Kerr modes with frequency doubling on an infinite decorated chain of three sites per cell

The a are boson annihilation operators, with no limit on the numbers n = a†a. H is the sum of h over all shifts of the site numbers by multiples of 3. Enclose the ground-state energy per cell, e₀, for
  (a) h = 6a₂†a₂ − 4a₃†a₃ + a₁†²a₁² + 2a₂†²a₂² + 2a₃†²a₃² − (8a₁ + 8a₂ + 8a₃ + 4a₂†²a₁ + 2a₃†²a₂ + 4a₅†²a₂ + 2a₆†²a₂ + h.c.)
  (b) h = 3a₁†²a₁² + 2a₂†²a₂² + a₃†²a₃² − (12a₃ + a₂†²a₁ + 2a₃†²a₂ + 3a₅†²a₂ + a₆†²a₂ + h.c.)
  (c) h = a₁†a₁ + a₃†a₃ + a₁†²a₁² + 3a₂†²a₂² + a₃†²a₃² − (6a₁ + 2a₂ + 6a₃ + 6a₂†²a₁ + a₃†²a₂ + a₅†²a₂ + a₆†²a₂ + h.c.)
  (d) h = 6a₁†a₁ − 8a₂†a₂ − 2a₃†a₃ + 3a₁†²a₁² + 3a₂†²a₂² + 2a₃†²a₃² − (12a₁ + 6a₂ + 6a₃ + 6a₂†²a₁ + 2a₃†²a₂ + 6a₅†²a₂ + 2a₆†²a₂ + h.c.)

Bounds are rounded outwards (lower ones down, upper ones up). Percentages come from the rounded numbers as printed.

(a) With |A|² = A†A, put each term that changes the n's into a square:
  (2/3)|6a₁ − a₂²|² = 24a₁†a₁ + (2/3)a₂†²a₂² − (4a₂†²a₁ + h.c.)
  (2/3)|3a₂ − a₃²|² = 6a₂†a₂ + (2/3)a₃†²a₃² − (2a₃†²a₂ + h.c.)
  (2/3)|6a₂ − a₅²|² = 24a₂†a₂ + (2/3)a₅†²a₅² − (4a₅†²a₂ + h.c.)
  |2a₂ − a₆²|² = 4a₂†a₂ + a₆†²a₆² − (2a₆†²a₂ + h.c.)
  2|−4 + a₁|² = 32 + 2a₁†a₁ − (8a₁ + h.c.)
  (8/5)|−5 + a₂|² = 40 + (8/5)a₂†a₂ − (8a₂ + h.c.)
  (8/3)|−3 + a₃|² = 24 + (8/3)a₃†a₃ − (8a₃ + h.c.)
Since a†²a² = n(n − 1), what is left, up to shifts, is −96 and a function of each whole number n:
  n₁(n₁ − 1) − 26n₁ ≥ −182, at n₁ = 13
  (2/3)n₂(n₂ − 1) − (148/5)n₂ ≥ −5152/15, at n₂ = 23
  (1/3)n₃(n₃ − 1) − (20/3)n₃ ≥ −110/3, at n₃ = 10
The squares are nonnegative, so adding all this gives e₀ ≥ −9872/15 ≥ −658.1334.

For an upper bound, take coherent states with α = (3.6, 4.8, 3.4) in every cell, which replace each a and a† by its α. Then ⟨h⟩ = 6·23.04 − 4·11.56 + 167.9616 + 2·530.8416 + 2·133.6336 − 16·3.6 − 16·4.8 − 16·3.4 − 8·82.944 − 4·55.488 − 8·110.592 − 4·55.488 = −592.08.

Hence −658.1334 ≤ e₀ ≤ −592.08, a gap of 11% of the trial energy's depth below the vacuum (at 0).

(b) Take
  (1/6)|6a₁ − a₂²|² = 6a₁†a₁ + (1/6)a₂†²a₂² − (a₂†²a₁ + h.c.)
  (2/3)|3a₂ − a₃²|² = 6a₂†a₂ + (2/3)a₃†²a₃² − (2a₃†²a₂ + h.c.)
  |3a₂ − a₅²|² = 9a₂†a₂ + a₅†²a₅² − (3a₅†²a₂ + h.c.)
  (1/4)|4a₂ − a₆²|² = 4a₂†a₂ + (1/4)a₆†²a₆² − (a₆†²a₂ + h.c.)
  3|−4 + a₃|² = 48 + 3a₃†a₃ − (12a₃ + h.c.)
What is left, up to shifts, is −48 and
  3n₁(n₁ − 1) − 6n₁ ≥ −6, at n₁ = 1
  (5/6)n₂(n₂ − 1) − 19n₂ ≥ −118, at n₂ = 12
  (1/12)n₃(n₃ − 1) − 3n₃ ≥ −57/2, at n₃ = 18
So e₀ ≥ −401/2 = −200.5.

For an upper bound, take coherent states with α = (1.2, 3.2, 3.4) in every cell. Then ⟨h⟩ = 3·2.0736 + 2·104.8576 + 133.6336 − 24·3.4 − 2·12.288 − 4·36.992 − 6·32.768 − 2·36.992 = −175.1664.

Hence −200.5 ≤ e₀ ≤ −175.1664, a gap of 14% of the trial energy's depth below the vacuum (at 0).

(c) Take
  2|3a₁ − a₂²|² = 18a₁†a₁ + 2a₂†²a₂² − (6a₂†²a₁ + h.c.)
  (1/3)|3a₂ − a₃²|² = 3a₂†a₂ + (1/3)a₃†²a₃² − (a₃†²a₂ + h.c.)
  (1/3)|3a₂ − a₅²|² = 3a₂†a₂ + (1/3)a₅†²a₅² − (a₅†²a₂ + h.c.)
  (1/2)|2a₂ − a₆²|² = 2a₂†a₂ + (1/2)a₆†²a₆² − (a₆†²a₂ + h.c.)
  2|−3 + a₁|² = 18 + 2a₁†a₁ − (6a₁ + h.c.)
  (2/3)|−3 + a₂|² = 6 + (2/3)a₂†a₂ − (2a₂ + h.c.)
  (3/5)|−5 + 2a₃|² = 15 + (12/5)a₃†a₃ − (6a₃ + h.c.)
What is left, up to shifts, is −39 and
  n₁(n₁ − 1) − 19n₁ ≥ −100, at n₁ = 10
  (2/3)n₂(n₂ − 1) − (26/3)n₂ ≥ −98/3, at n₂ = 7
  (1/6)n₃(n₃ − 1) − (7/5)n₃ ≥ −11/3, at n₃ = 5
So e₀ ≥ −526/3 ≥ −175.3334.

For an upper bound, take coherent states with α = (3, 3, 2.5) in every cell. Then ⟨h⟩ = 9 + 6.25 + 81 + 3·81 + 39.0625 − 12·3 − 4·3 − 12·2.5 − 12·27 − 2·18.75 − 2·27 − 2·18.75 = −152.6875.

Hence −175.3334 ≤ e₀ ≤ −152.6875, a gap of 15% of the trial energy's depth below the vacuum (at 0).

(d) Take
  |6a₁ − a₂²|² = 36a₁†a₁ + a₂†²a₂² − (6a₂†²a₁ + h.c.)
  (2/3)|3a₂ − a₃²|² = 6a₂†a₂ + (2/3)a₃†²a₃² − (2a₃†²a₂ + h.c.)
  |6a₂ − a₅²|² = 36a₂†a₂ + a₅†²a₅² − (6a₅†²a₂ + h.c.)
  |2a₂ − a₆²|² = 4a₂†a₂ + a₆†²a₆² − (2a₆†²a₂ + h.c.)
  6|−2 + a₁|² = 24 + 6a₁†a₁ − (12a₁ + h.c.)
  (6/5)|−5 + a₂|² = 30 + (6/5)a₂†a₂ − (6a₂ + h.c.)
  2|−3 + a₃|² = 18 + 2a₃†a₃ − (6a₃ + h.c.)
What is left, up to shifts, is −72 and
  3n₁(n₁ − 1) − 36n₁ ≥ −126, at n₁ = 6
  n₂(n₂ − 1) − (276/5)n₂ ≥ −3948/5, at n₂ = 28
  (1/3)n₃(n₃ − 1) − 4n₃ ≥ −14, at n₃ = 6
So e₀ ≥ −5008/5 = −1001.6.

For an upper bound, take coherent states with α = (2.8, 4.8, 3.2) in every cell. Then ⟨h⟩ = 6·7.84 − 8·23.04 − 2·10.24 + 3·61.4656 + 3·530.8416 + 2·104.8576 − 24·2.8 − 12·4.8 − 12·3.2 − 12·64.512 − 4·49.152 − 12·110.592 − 4·49.152 = −828.7872.

Hence −1001.6 ≤ e₀ ≤ −828.7872, a gap of 21% of the trial energy's depth below the vacuum (at 0).